A one-dimensional cluster ABC with contact forces

The real line holds one particle A of mass 1, one particle B of mass 1 and one particle C of mass 2. H = Σpᵢ²/2mᵢ + Σgᵢⱼδ(xᵢ − xⱼ) over three pairs (ħ = 1), where g(AB) = 0, g(AC) = −1 and g(BC) = −2. Is ABC stable, and where is the bottom E of its spectrum?

Decimal bounds, including those on the margin of stability, are rounded outwards (lower ones down, upper ones up). Percentages come from the printed bounds.

A pair of reduced mass μ has the cusp exp(−κ|x|), with κ = −μg: κ(AB) = 0 × 1/2 = 0, κ(AC) = 1 × 2/3 = 2/3 and κ(BC) = 2 × 2/3 = 4/3. So AC is bound at −½ × 2/3 × 1 = −1/3 and BC is bound at −½ × 4/3 × 2 = −4/3.

Hall–Post: the internal kinetic energy is the sum of the pairs' relative ones with weights (mᵢ + mⱼ)/4, and each weight divides that pair's energy. That gives E ≥ −(1/3)/(3/4) − (4/3)/(3/4) = −20/9 ≥ −2.2223.

Barta: E is at least the least Hψ/ψ of any positive ψ. The product ψ of the three cusps cancels every δ, and decays in each gap at the rate a = Σκ of the pairs spanning it. With vᵢ = −∂ᵢ ln ψ/mᵢ, the three orderings up to reflection have
ordering | a | v | Hψ/ψ = −Σ½mv² | probability
ABC | 2/3, 2 | −2/3, −4/3, 1 | −2/9 − 8/9 − 1 = −19/9 | 1/3
ACB | 2/3, 4/3 | −2/3, −1/3, 4/3 | −2/9 − 1/9 − 8/9 = −11/9 | 1/2
BAC | 4/3, 2 | −4/3, −2/3, 1 | −8/9 − 2/9 − 1 = −19/9 | 1/6
The least value, in ABC and BAC, proves E ≥ −19/9 ≥ −2.1112. The probabilities go as 1/Πa, and averaging gives E ≤ −5/3 ≤ −1.6666.

The v need not be a gradient. Squaring ∂ᵢ + mᵢvᵢ proves E ≥ −max Σ½mv² whenever the separation speeds of two neighbours, before and after their exchange, add up to at least −2g: 0 for AB, 2 for AC and 4 for BC. The optimum rounds to this, with v reversed and negated in mirror images.
ordering | v | Σ½mv²
ABC | −0.63, −1.18, 0.9 | 1.70465
ACB | −0.83, −0.36, 1.56 | 1.69085
BAC | −1.18, −0.63, 0.9 | 1.70465
In ACB, for instance, AC has 0.47 + 1.53 = 2 with CAB and CB has 1.92 + 2.08 = 4 with ABC. Hence E ≥ −1.70465.

For an upper bound, let the rate in a gap depend freely on the two groups that it separates: a = 0.73 for A–BC, 1.4 for B–AC and 1.9 for C–AB.
ordering | probability | v | Σ½mv² | contacts Σga
ABC | 0.3474 | −0.73, −1.17, 0.95 | 1.853 | −3.8
ACB | 0.4715 | −0.73, −0.335, 1.4 | 1.359 | −0.73 − 2.8 = −3.53
BAC | 0.1811 | −1.4, −0.5, 0.95 | 2.008 | −1.9
The unrounded entries give E ≤ −1.6804, and sums of 3, 8 and 24 such functions give −1.6837, −1.6869 and −1.6874 (0.60 s).

Against E ≤ −1.6874, relative gaps are 32% for Hall–Post, 25% for Barta and 0.68% for the unrounded v, whose bound is −1.6988 (8 ms). Uncertified, the optimum's multipliers (and the trial state) give probability 0.429 (0.454) to ACB, 0.372 (0.359) to ABC and 0.199 (0.187) to BAC, while ⟨δ⟩ is 0.47 (0.50) for AB, 0.72 (0.70) for AC and 1.34 (1.34) for BC.

Thresholds are −4/3 for A + BC, −1/3 for B + AC and 0 for C + AB. So ABC is stable, by at least 0.3540 and at most 0.3655, against A + BC.